How much frustration a ferromagnet on a bond-depleted body-centred cubic lattice survives, J = (J₁, −1, −0.25)

Spins 1/2 sit on an infinite body-centred cubic lattice with 1/16 of its bonds removed. Its 3D cell has four sites (A1 to A3, B), and A2(0,−1,0) is A2 shifted by (0,−1,0) cells. Each cell's 15 bonds form three symmetry classes:
class 1, J₁ > 0: A1–A2(0,−1,0), A1–A2(1,−1,1), A1–A3, A1–A3(0,−1,1), A2–A3, A2–A3(−1,1,0) (making a connected net)
class 2, J₂ = −1: A1–B, A1–B(1,−1,0), A2–B, A2–B(0,1,−1), A3–B(1,0,0), A3–B(0,0,−1) (making separate nets)
class 3, J₃ = −0.25: A1–A1(1,0,0), A2–A2(1,0,0), A3–A3(1,0,0) (making chains)
H = Σ J Sᵢ·Sⱼ counts each bond once, with ħ = 1. Bound J₁*, the largest J₁ at which the fully polarized state is a ground state.

Bounds are rounded outwards (lower ones down, upper ones up), and a tiny safety margin can shift even round values. Gaps and percentages come from the printed bounds.

Let p₁, p₂, p₃ average the singlet projector Π = 1/4 − S·S by class. A cell's energy exceeds the polarized state's by −6J₁p₁ + 6p₂ + 0.75 p₃. Three spins obey aΠ₁₂ + bΠ₂₃ ≥ Π₁₃/(1/a + 1/b) for a, b > 0, like conductances in series. The path A1–B(1,−1,0)–A2(1,−1,0)–A2(0,−1,0) spans a class-1 bond. Sharing each ferromagnetic coupling among that path's symmetry copies gives 1/2 to each of its two class-2 bonds and 1/8 to its one class-3 bond. So J₁* ≥ 1/(2 × 2 + 8) = 1/12.

To test a magnon, tilt the spins by small angles proportional to u = 1, 1, −1, 1 on A1, A2, A3, B, changing sign with each step along the first, second or third axis. A bond's Π is then proportional to (Δu)², and by class Σ(Δu)² is 6 × 2² = 24, 0 and 3 × 2² = 12. So J₁* ≤ (0.25 × 12)/24 = 1/8 = 0.125.

Each of these optimized states lies below the polarized one for J₁ over its entry, by interval arithmetic.
state | J₁* ≤
eight unentangled spins, repeated by (1,0,1) (1,−1,0) (0,1,−1), with p₁ = 0.50 | 0.126
one 16-site cluster, repeated by (2,0,0) (1,0,1) (1,−2,1), with p₁ = 0.52 | 0.122
one 16-site cluster joined by four 4-site gates, repeated by (2,−1,1) (1,1,0) (1,0,−1), with p₁ = 0.52 | 0.120
A search for compact bound states of two, three or four magnons found none that beats one magnon.

Spread the coefficients of −6J₁p₁ + 6p₂ + 0.75 p₃ over a cluster to make an operator W, perhaps with added terms whose weights cancel over equivalent places. If W ≥ 0, then summing its symmetry copies shows that no state lies below the polarized one, so J₁* ≥ J₁. Here are six of 50 clusters tried with tuned weights, each the best trade-off of bound and simplicity in its size range, except V, picked as a weaker contrast:
I, a square with two of its 20 neighbours: A1, A3, A3(−1,0,0), A2(0,−1,0), B, B(0,0,−1)
II, a square with four of its 22 neighbours: A1, A3, A3(1,0,0), A1(1,0,0), A2(1,−1,0), B(1,0,0), B(1,−1,0), B(1,0,−1)
III, a square with six of its 22 neighbours: A1, A3, A3(1,0,0), A1(1,0,0), A2(1,−1,0), B(1,0,0), B(1,−1,0), B(1,0,−1), A1(0,1,−1), A3(1,−1,1)
IV, a square with eight of its 22 neighbours: A1, A3, A3(1,0,0), A1(1,0,0), A2(1,−1,0), B(1,0,0), A2(0,−1,0), A2(2,−1,0), B(1,−1,0), B(1,0,−1), B(0,0,−1), B(2,−1,0)
V, B with its six neighbours and six further sites: B, A1, A2, A3(−1,0,0), A3(0,0,1), A1(−1,1,0), A2(0,−1,1), A3, A1(−1,0,0), A1(0,1,0), A2(−1,0,0), A3(−1,0,1), A2(1,−1,1)
VI, a square with ten of its 22 neighbours: A1, A3, A3(1,0,0), A1(1,0,0), A2(1,−1,0), B(1,0,0), A2(0,−1,0), A2(2,−1,0), A2(1,0,0), A2(1,−1,1), B(1,−1,0), B(1,0,−1), B(0,0,−1), B(2,−1,0)
The table has the best J₁ at which a search by Newton's method certified each, to 0.001, with the number of free weights in brackets.
cluster | sites | equal weights | tuned weights | added pair terms | added four-site terms | gap relative to 0.120 | seconds
I | 6 | 0.064 | 0.085 (2) | none free | 0.085 (3) | 29% | 0.3
II | 8 | 0.091 | 0.097 (3) | 0.098 (6) | 0.098 (24) | 18% | 1
III | 10 | 0.090 | 0.098 (5) | 0.099 (10) | 0.099 (52) | 18% | 5
IV | 12 | 0.096 | 0.100 (7) | 0.101 (20) | not run | 16% | 6
V | 13 | 0.083 | none free | 0.083 (1) | not run | 31% | 2
VI | 14 | 0.093 | 0.101 (9) | 0.102 (25) | not run | 15% | 24

At J₁ = 0.1, number the sites of IV from 1 to 12 and share out these weights evenly:
Π, class 1, total −0.6: −0.2 over 1–2, 3–4; −0.1 over 1–7, 3–8; −0.3 over 2–5, 4–5
Π, class 2, total 6: 1.6 over 1–9, 3–10; 1.8 over 2–6, 4–6; 0.5 over 2–11, 4–12; 1.6 over 5–9, 5–10; 0.5 over 7–11, 8–12
Π, class 3, total 0.75: 0.45 over 1–4, 2–3; 0.3 over 5–7, 5–8
Interval Cholesky factorization proves W ≥ 0.0025 outside the polarized multiplet, where it vanishes, so J₁* ≥ 0.1.

The best lower bound is the table's entry for VI with added pair terms, whose certificate isn't printed. So 0.102 ≤ J₁* ≤ 0.120. Cluster VI closes 51% of the distance from 1/12 to 0.120.